Free energy of the hard-core lattice gas on the maple-leaf lattice

The infinite maple-leaf lattice has sites A to F in each cell (x,y). The bonds are A–B, A–C, A–D, A–E(0,−1), A–F(0,−1), B–C, B–D(−1,0), B–E(−1,0), B–F(0,−1), C–D, C–E(−1,0), C–F, D–E, D–F, E–F and their translates, where a bare letter means cell 0. Each site holds n = 0 or 1 particles. The Boltzmann weight has a factor (1 − nᵢnⱼ) for each bond and (1/2)^nᵢ for each site. Z sums these weights on a box of N sites with free boundaries. Bound p = lim (ln Z)/N, which is −βf per site.

Bounds are rounded outwards (lower ones down, upper ones up). Gaps and percentages come from the printed numbers.

Label sublattices by x − y mod 3, and give the states 0, 1 independent probabilities (1, 0) on A₀, A₂, B₀, B₁, C₁, C₂, D₀, D₁, E₁, E₂, F₀ and F₂; (2/3, 1/3) on A₁, B₂, C₀, D₂, E₀ and F₁, which breaks no exclusion. By Gibbs–Bogoliubov, p is at least any state's entropy plus its mean log weight, here 0.2122 + (1/9) ln(1/2), so p ≥ 0.1351.

Order the sites by y, then x, then letter, and write the weight as a product of one factor W per site, which depends on that site and on a few earlier ones, its shield. Summing over the last site turns its W into a number R(shield), and so on backwards, so each site multiplies Z by between min R and max R. Moving a positive factor from some sites in one W to their translates in another leaves p unchanged, and can make R more even. Each site is numbered 0, and its shield 1, 2, … is the first k of its list, but always includes those before the semicolon, with which it interacts.
A: F(0,−1), E(0,−1); E(−1,0), D(−1,0), F(1,−1), E(1,−1), F(2,−1), F(−1,0), E(2,−1), F(3,−1)
B: A, E(−1,0), D(−1,0), F(0,−1); F(1,−1), E(1,−1), F(−1,0), F(2,−1), E(2,−1), F(−2,0)
C: B, A, E(−1,0); F(1,−1), E(1,−1), F(−1,0), F(2,−1), E(2,−1), F(−2,0), E(−2,0)
D: C, A; F(1,−1), E(1,−1), F(2,−1), F(−1,0), E(−1,0), E(2,−1), F(3,−1), F(−2,0)
E: D; F(1,−1), C, E(1,−1), F(2,−1), F(−1,0), E(−1,0), E(2,−1), F(3,−1), F(−2,0)
F: E, D, C; F(−1,0), E(−1,0), F(2,−1), F(−2,0), F(1,−1), E(−2,0), E(1,−1)
States that break an exclusion within the shield cannot occur, and are left out.

With nothing moved, only the sites that interact with site 0 matter.
A: With the exclusion already obeyed on 1–2, W = (1 − n₀n₁)(1 − n₀n₂) · (1/2)^n₀, so R(00) = 1 + 1/2 = 3/2, R(01) = R(10) = 1.
B: With the exclusion already obeyed on 2–3 and 1–4, W = (1 − n₀n₁)(1 − n₀n₂)(1 − n₀n₃)(1 − n₀n₄) · (1/2)^n₀, so R(0000) = 1 + 1/2 = 3/2, and otherwise R = 1.
C: With the exclusion already obeyed on 1–2 and 1–3, W = (1 − n₀n₁)(1 − n₀n₂)(1 − n₀n₃) · (1/2)^n₀, so R(000) = 1 + 1/2 = 3/2, and otherwise R = 1.
D: With the exclusion already obeyed on 1–2, W = (1 − n₀n₁)(1 − n₀n₂) · (1/2)^n₀, so R(00) = 1 + 1/2 = 3/2, R(01) = R(10) = 1.
E: W = (1 − n₀n₁) · (1/2)^n₀, so R(0) = 1 + 1/2 = 3/2, R(1) = 1.
F: With the exclusion already obeyed on 1–2 and 2–3, W = (1 − n₀n₁)(1 − n₀n₂)(1 − n₀n₃) · (1/2)^n₀, so R(000) = 1 + 1/2 = 3/2, and otherwise R = 1.
Hence 1 × 1 × 1 × 1 × 1 × 1 ≤ e^(6p) ≤ 3/2 × 3/2 × 3/2 × 3/2 × 3/2 × 3/2, and 0.000 ≤ p ≤ 0.406.

At k = 1, move factors from 2 of A to 0 of E; 1 of A to 0 of F; 4 of B to 0 of F; 2 of C to 0 of A; 1 of C to 0 of B; 3 of C to 0 of E; 2 of D to 0 of A; 1 of D to 0 of C; 1 of E to 0 of D and 2,3 of C to 1,2 of B.
A: With the exclusion already obeyed on 1–2, W = (1 − n₀n₁)(1 − n₀n₂) · (1/2)^n₀ · (5/4)^(n₁ + n₂) · (8/11)^n₀ · (5/7)^n₀, so R(00) = 1 + 20/77 = 97/77, R(01) = R(10) = 5/4.
B: With the exclusion already obeyed on 2–3 and 1–4, W = (1 − n₀n₁)(1 − n₀n₂)(1 − n₀n₃)(1 − n₀n₄) · (1/2)^n₀ · (11/8)^(−n₀ + n₁n₂ + n₄), so R(0000) = 1 + 4/11 = 15/11, R(0010) = R(0100) = R(1000) = R(1010) = 1, and otherwise R = 11/8.
C: With the exclusion already obeyed on 1–2 and 1–3, W = (1 − n₀n₁)(1 − n₀n₂)(1 − n₀n₃) · (1/2)^n₀ · (11/8)^(n₁ + n₂ − n₂n₃ + n₃) · (5/7)^n₀, so R(000) = 1 + 5/14 = 19/14, and otherwise R = 11/8.
D: With the exclusion already obeyed on 1–2, W = (1 − n₀n₁)(1 − n₀n₂) · (1/2)^n₀ · (7/5)^(n₁ + n₂) · (7/9)^n₀, so R(00) = 1 + 7/18 = 25/18, R(01) = R(10) = 7/5.
E: W = (1 − n₀n₁) · (1/2)^n₀ · (4/5)^n₀ · (8/11)^n₀ · (9/7)^n₁, so R(0) = 1 + 16/55 = 71/55, R(1) = 9/7.
F: With the exclusion already obeyed on 1–2 and 2–3, W = (1 − n₀n₁)(1 − n₀n₂)(1 − n₀n₃) · (1/2)^n₀ · (4/5)^n₀ · (8/11)^n₀, so R(000) = 1 + 16/55 = 71/55, and otherwise R = 1.
Hence 5/4 × 1 × 19/14 × 25/18 × 9/7 × 1 ≤ e^(6p) ≤ 97/77 × 11/8 × 11/8 × 7/5 × 71/55 × 71/55, and 0.184 ≤ p ≤ 0.286.

Next, arbitrary moved factors are optimized for each side separately, the lower one by a local search. The upper bound is then the Markov entropy decomposition, which replaces the entropy per site by that of a site given its shield. Gaps are relative to Δ ≈ 0.245, the midpoint of the best bounds.
k | shield states | p ≥ | p ≤ | gap/Δ | time
1 | 27 | 0.238 | 0.267 | 12% | 0.08 s
2 | 29 | 0.239 | 0.267 | 11% | 0.07 s
3 | 37 | 0.240 | 0.251 | 4.5% | 0.08 s
4 | 56 | 0.2439 | 0.2454 | 0.61% | 0.09 s
6 | 176 | 0.24478 | 0.24491 | 0.053% | 0.1 s
8 | 464 | 0.2448475 | 0.2448568 | 0.0038% | 0.3 s
10 | 1,458 | 0.2448523 | 0.2448550 | 0.0011% | 4 s

The Bethe approximation, 0.2524, lies 3.1% of Δ above the best upper bound. At k = 8, the upper bound is 0.406 with nothing moved, 0.2670 with one-site factors, 0.2448984 with pairs and 0.2448568 with triples, as with all factors.

The local distribution that attains the k = 10 upper bound has, uncertified, ⟨nᵢ⟩ = 0.144, against 0.111 in the product state. With the weight (1/2)^(nᵢ) changed to w^(nᵢ), the bounds on p are these.
w | product state ≥ | k = 8 ≥ | k = 8 ≤
1/5 | – | 0.13454349 | 0.13454383
1/3 | 0.095 | 0.1906649 | 0.1906674
2/5 | 0.112 | 0.2139766 | 0.2139812
1/2 | 0.135 | 0.2448475 | 0.2448568
3/5 | 0.156 | 0.271953 | 0.271969
2/3 | 0.170 | 0.288374 | 0.288395
4/5 | 0.195 | 0.318069 | 0.318103